Ground state of 4 logarithmic charges on the interval (−1, 3) beside 3 fixed charges

4 classical unit charges move on the interval (−1, 3), with the pair energy −ln|x − x′|. Each also has the energy U(x) = −5 ln|x + 1| − 2 ln|x| − 5 ln|x − 3|, from a charge 5 fixed at −1, a charge 2 fixed at 0 and a charge 5 fixed at 3. Find the lowest energy E₀, and how many charges lie on each side of 0.

Bounds, including the cost of any other n, are rounded outwards (lower ones down, upper ones up). Gaps come from the printed bounds.

With the order fixed, and the number n of charges left of 0, every term is convex, so the energy lies above its tangent plane and a stationary point is that sector's minimum. Following Stieltjes, let y = Π(x − x_i). The force on x_i from the other mobile charges is y″/(2y′), and must equal U′ = −5/(x + 1) − 2/x − 5/(x − 3). So (x³ − 2x² − 3x)y″ + (24x² − 28x − 12)y′ vanishes at all 4 zeros of y, and is a multiple of y. The leading power fixes the factor as 108x + λ, with λ still free.

Moving 108xy to the left leaves a tridiagonal eigenvalue problem for λ:
1 ↦ −108x
x ↦ −84x² − 28x − 12
x² ↦ −58x³ − 60x² − 30x
x³ ↦ −30x⁴ − 96x³ − 54x²
x⁴ ↦ −136x⁴ − 84x³
The leading minors of λ minus this matrix, by the three-term recursion, are
λ
λ² + 28λ − 1296
λ³ + 88λ² − 2136λ − 77760
λ⁴ + 184λ³ + 3180λ² − 370512λ − 3405888
λ⁵ + 320λ⁴ + 25684λ³ − 159792λ² − 48412800λ − 267245568

The last has 5 real roots. Each gives a y with a different n, as isolating its zeros in interval arithmetic shows, so every sector is covered. Σx and E use the unrounded zeros.
λ | Σx | zeros | n | E, at least
−181.468 | −1.516 | −0.65, −0.458, −0.28, −0.128 | 4 | 3.4144
−115.315 | 0.689 | −0.589, −0.369, −0.174, 1.821 | 3 | −9.5170
−56.801 | 2.64 | −0.508, −0.251, 1.384, 2.015 | 2 | −18.3504
−5.721 | 4.343 | −0.391, 1.016, 1.592, 2.125 | 1 | −23.5222
39.304 | 5.843 | 0.705, 1.22, 1.72, 2.199 | 0 | −25.295850
Each sector attains its E, so −25.295850 ≤ E₀ ≤ −25.295849, with n = 0. Any other n costs at least 1.7 more. For n = 0, y ≈ x⁴ − 5.843x³ + 12.18x² − 10.65x + 3.251.

Cluster bounds, for comparison. Averaging over all subsets of m charges, E is 12/(m(m − 1)) times the mean energy of a subset in the weaker field tU, with t = (m − 1)/3. The same equation gives a subset's minimum. The last column is the gap per pair, relative to the unit coupling.
m | t | best positions | minimum | factor | lower bound | gap
2 | 1/3 | 0.878, 2.04 | −4.62804 | 6 | −27.769 | 41%
3 | 2/3 | 0.765, 1.472, 2.144 | −13.05699 | 2 | −26.114 | 14%